Grand potential of free fermions on a three-dimensional net with coordination 2, 5 and 7 at T = 1

The infinite net has sites A, B and C in each cell (r₁,r₂,r₃). The bonds are A–A(0,1,0), A–B, A–B(0,−1,0), A–C(0,0,−1), B–B(1,0,0), B–B(0,1,0), B–C and their translates, where a bare letter means cell 0. Spinless fermions hop with the one-particle matrix h, whose elements are −1 on every bond, with site energies 1 on A and −1 on B, C measured from the chemical potential. With Boltzmann's constant 1, bound W = −1/6 − T ln 2 − Ω, where Ω is the grand potential per site.

Bounds are rounded outwards (lower ones down, upper ones up), and the gaps between them come from the printed numbers. The factor by which the site weights grow is rounded up to a multiple of 1/2.

Over h's eigenvalues ε, Ω = ⟨ε⟩/2 − T⟨ln 2cosh(ε/2T)⟩. So W is the mean of g(x) = ln cosh((1/2)√x) over the spectrum of x = h². As a sum of T ln(1 + x/ν²) over Matsubara frequencies ν, g has derivatives of alternating sign. The absolute entries of h map the site weights (2, 3, 1) to (13, 20, 6), at most 7 times as much, so x ≤ 49.

Summing the squares in a row of hᵏ gives the diagonal of h²ᵏ.
At A, h²: 6×1² = 6; h⁴: 6² + 4×2² + 13×1² = 65; h⁶: 2×14² + 2×13² + 7² + 7×4² + 8×3² + 6×2² + 23×1² = 1010; h⁸: 65² + 2×52² + 2×42² + 4×30² + 2×22² + 2×18² + 16² + 2×15² + 4×12² + 8×8² + 10×6² + 4×5² + 13×4² + 22×3² + 7×2² + 38×1² = 21103.
At B, h²: 8×1² = 8; h⁴: 8² + 2×3² + 11×2² + 15×1² = 141; h⁶: 24² + 2×21² + 2×18² + 2×14² + 11² + 4×8² + 2×6² + 8×4² + 20×3² + 8×2² + 23×1² = 3310.
At C, h²: 3×1² = 3; h⁴: 3² + 2² + 10×1² = 23; h⁶: 11² + 7² + 5² + 2×4² + 6×3² + 10×2² + 20×1² = 341; h⁸: 36² + 2×27² + 23² + 2×22² + 4×18² + 2×15² + 4×10² + 2×7² + 6×6² + 8×5² + 9×4² + 22×3² + 10×2² + 34×1² = 7327.

For k = 0, 1, …, the moments mₖ = ⟨xᵏ⟩ begin 1, 17/3, 229/3, 4661/3, 39239, 1109109, 100034497/3, 3121455361/3. The means of (49 − x)xᵏ begin 130/3, 604/3, 6560/3, 110672/3, 813602, 63004526/3.

A Gauss, Radau or Lobatto rule replaces the spectrum by a few weighted nodes with the same moments up to order K, fixing none, one or both ends of x's range as nodes. The others are the roots of a polynomial that is orthogonal under the weight which vanishes at those ends. The rule integrates a Hermite interpolant of g, whose remainder has one sign, so rules with a node at 0 give lower bounds and the others upper bounds.
K = 1: Lobatto gives (130/147) g(0) + (17/147) g(49), so W ≥ 0.324.
   Gauss gives g(17/3), so W ≤ 0.586.
K = 2: Radau gives (398/687) g(0) + (289/687) g(229/17), so W ≥ 0.490.
   Radau gives 0.9770 g(302/65) + (199/8649) g(49) ≈ 0.483 + 0.065, so W ≤ 0.548.
K = 3: Lobatto gives 0.5060 g(0) + 0.48605 g(1640/151) + 0.007913 g(49) ≈ 0 + 0.4817 + 0.0222, so W ≥ 0.503.
   Gauss, from the roots of 199x² − 5045x + 13398, gives 0.8627 g(3.014) + 0.1373 g(22.34) ≈ 0.2909 + 0.2305, so W ≤ 0.522.
K = 4: Radau, from the roots of 6699x² − 233455x + 1308068, gives 0.3796 g(0) + 0.5573 g(7.015) + 0.06313 g(27.83) ≈ 0 + 0.3898 + 0.1231, so W ≥ 0.5129.
   Radau, from the roots of 30499x² − 651570x + 1488268, gives 0.81573 g(2.6007) + 0.18137 g(18.763) + 0.002901 g(49) ≈ 0.24062 + 0.26947 + 0.00815, so W ≤ 0.5183.
K = 5: Lobatto, from the roots of x² − 31.42237x + 158.0443, gives 0.3498 g(0) + 0.56775 g(6.2880) + 0.08144 g(25.13) + 0.001015 g(49) ≈ 0 + 0.3628 + 0.1482 + 0.0028, so W ≥ 0.5138.
   Gauss, from the roots of 1489540x³ − 65351943x² + 631646345x − 905046286, gives 0.67088 g(1.7304) + 0.29059 g(11.434) + 0.03853 g(30.71) ≈ 0.13572 + 0.29960 + 0.08020, so W ≤ 0.5156.

Gaps are relative to the last row's midpoint, W ≈ 0.515, and some odd K are skipped.
K | W ≥ | W ≤ | gap/W
6 | 0.51474 | 0.51526 | 0.10%
7 | 0.51485 | 0.51504 | 0.037%
8 | 0.514944 | 0.515002 | 0.011%
10 | 0.5149621 | 0.5149690 | 0.0013%
12 | 0.51496436 | 0.51496517 | 0.00016%
13 | 0.51496451 | 0.51496480 | 5.6×10⁻⁵%
These rules and 14 exact moments took 0.4 s. The high-temperature series begins 17/24 − 229/576 + 4661/8640 − 667063/645120 ≈ −0.1838, with growing terms from the second on. At K = 8, knowing only x ≤ 98 gives W ≤ 0.515016, and having no ceiling W ≤ 0.515031, which multiply the gap by 1.2 and 1.5.

Now reverse the hopping's sign on the A–B(0,−1,0) bonds.
At A, h²: 6×1² = 6; h⁴: 6² + 2×3² + 4×2² + 11×1² = 81; h⁶: 16² + 2×15² + 2×14² + 7² + 2×6² + 2×4² + 6×3² + 12×2² + 25×1² = 1378.
At B, h²: 8×1² = 8; h⁴: 8² + 11×2² + 17×1² = 125; h⁶: 2×19² + 2×18² + 2×14² + 12² + 11² + 6×4² + 18×3² + 14×2² + 25×1² = 2366.
At C, h²: 3×1² = 3; h⁴: 3² + 2² + 10×1² = 23; h⁶: 11² + 7² + 5² + 2×3² + 14×2² + 24×1² = 293.
The moments become 1, 17/3, 229/3, 4037/3, 80405/3, 572069, …, first differing at m₃. With the same K for both models, it takes K = 4 to prove that this raises Ω, by W ≤ 0.5107 against the old bound, W ≥ 0.5129.